Building a superpotential for a sum of two powers, one function at a time

In the continuum in three dimensions, H = −∇² + V(r) (ħ = 1, mass ½), with V(r) = r^(3/2) − 0.2/√r. Bound the lowest level E with ℓ = 0 and with ℓ = 1 by factorizing H. Errors are relative to the kinetic energy.

Bounds are rounded outwards (lower ones down, upper ones up). Errors come from the printed numbers, unless stated otherwise.

For ℓ = 0 and any φ(r), let A = d/dr − 1/r + φ. On reduced radial functions H = A†A + L, where L = V + φ′ + 2φ/r − φ², so E ≥ inf L (Barta), as A†A ≥ 0. If the solution of Au = 0 has a finite norm and energy, it gives the upper bound ⟨L⟩. Maximizing inf L is a convex problem. Of 34 candidate terms, each step adds the one that does best and can be rounded and proved in interval arithmetic, with near ties going to the shorter formula. A few of the others, picked by rank, are compared with it, using unrounded and uncertified optima. The tables give each step's bounds, L at a few radii, and the time to round and prove the lower bound. Errors are measured from the middle of the node count's interval.

1. Alone, √r leaves an error of 26%. Using √(0.2 + r) instead would make it 1.2 times as large, and using a constant instead would make it 2.4 times as large. With φ = 0.9√r, L = 2.05/√r − 0.81r + r^(3/2) ≥ 2.21, tightest at r ≈ 1.2. Here u = r exp(−0.6r^(3/2)).
2. Adding r/√(25 + r²) removes 97% of the error. That gain would be 92% as large with r/(25 + r²), under 1% with √(5 + r) and under 1% with 1/r. With φ = 0.18√r + 3.402r/√(25 + r²), L = 0.25/√r − 0.0324r + r^(3/2) + 10.206/√(25 + r²) − 1.22472r^(3/2)/√(25 + r²) − 11.573604r²/(25 + r²) − 3.402r²/(25 + r²)^(3/2) ≥ 2.5055, tightest at r ≈ 0.73 and 1.8. Here u = r exp(−0.12r^(3/2) − 3.402√(25 + r²)).
3. Adding r e^(−r²) removes 67% of the error. That gain would be 62% as large with r/(1 + r²), under 1% with 1/(1 + r) and under 1% with 1/r. With φ = 0.106√r + 3.697r/√(25 + r²) + 0.04r e^(−r²), φ′ = 0.053/√r + 92.425/(25 + r²)^(3/2) + 0.04(1 − 2r²)e^(−r²) and L ≥ 2.5116, tightest at r ≈ 1.0 and 2.0.

A validated node count gives 2.5146238 < E < 2.5146239, with a kinetic energy near 1.19.
step | lower | error | upper | error | L(0.2) | L(0.69) | L(1.2) | L(1.8) | L(3) | time
1 | 2.21 | 26% | 2.555 | 3.4% | 4.51 | 2.48 | 2.21 | 2.48 | 3.95 | 9 ms
2 | 2.5055 | 0.77% | 2.51479 | 0.014% | 2.640 | 2.5058 | 2.5092 | 2.5057 | 2.684 | 40 ms
3 | 2.5116 | 0.25% | 2.514687 | 0.0053% | 2.5211 | 2.5132 | 2.5122 | 2.5128 | 2.618 | 90 ms

Refitting without one term multiplies the final unrounded error by ∞ (√r), 34 (r/√(25 + r²)) and 3.1 (r e^(−r²)). At step 3 the dual optimum (uncertified), the lowest-energy distribution that these terms can't rule out, puts probabilities 0.0980, 0.5884 and 0.3136 at r ≈ 0.3679, 1.003 and 2.033. Its ⟨r⟩ ≈ 1.26 and ⟨V⟩ ≈ 1.33 compare with the true 1.26 and 1.33.

For ℓ = 1, L = V + φ′ + 4φ/r − φ².

1. Alone, √r leaves an error of 15%. Using √(0.5 + r) instead would make it 1.3 times as large, and using a constant instead would make it 2.4 times as large. With φ = √r, L = 4.3/√r − r + r^(3/2) ≥ 3.81, tightest at r ≈ 1.7. Here u = r² exp(−2r^(3/2)/3).
2. Adding r/√(25 + r²) removes 93% of the error. That gain would be 98% as large with r e^(−r). With φ = 0.11√r + 3.52r/√(25 + r²), L = 0.295/√r − 0.0121r + r^(3/2) + 17.6/√(25 + r²) − 0.7744r^(3/2)/√(25 + r²) − 12.3904r²/(25 + r²) − 3.52r²/(25 + r²)^(3/2) ≥ 4.074, tightest at r ≈ 0.70 and 1.9. Here u = r² exp(−11r^(3/2)/150 − 3.52√(25 + r²)).
3. Adding r e^(−0.04r²) removes 80% of the error. That gain would be 88% as large with r/(25 + r²). With φ = 0.17√r + 4.5r/√(25 + r²) − 0.2533r e^(−0.04r²), φ′ = 0.085/√r + 112.5/(25 + r²)^(3/2) + 0.010132(2r² − 25)e^(−0.04r²) and L ≥ 4.0888, tightest at r ≈ 1.2 and 2.4.

A validated node count gives 4.0925431 < E < 4.0925432, with a kinetic energy near 1.84.
step | lower | error | upper | error | L(0.5) | L(1.1) | L(1.7) | L(2.4) | L(3) | time
1 | 3.81 | 15% | 4.125 | 1.8% | 5.93 | 4.15 | 3.81 | 4.09 | 4.68 | 8 ms
2 | 4.074 | 1.0% | 4.09350 | 0.052% | 4.083 | 4.081 | 4.077 | 4.095 | 4.219 | 30 ms
3 | 4.0888 | 0.20% | 4.092558 | 0.00081% | 4.1766 | 4.0895 | 4.0906 | 4.0891 | 4.0960 | 70 ms

At step 3 the dual optimum (uncertified), the lowest-energy distribution that these terms can't rule out, puts probabilities 0.56 and 0.44 at r ≈ 1.21 and 2.42. Its ⟨r⟩ ≈ 1.74 and ⟨V⟩ ≈ 2.24 compare with the true 1.75 and 2.25.

These factorizations alone put the excitation energy between 1.5741 and 1.5810.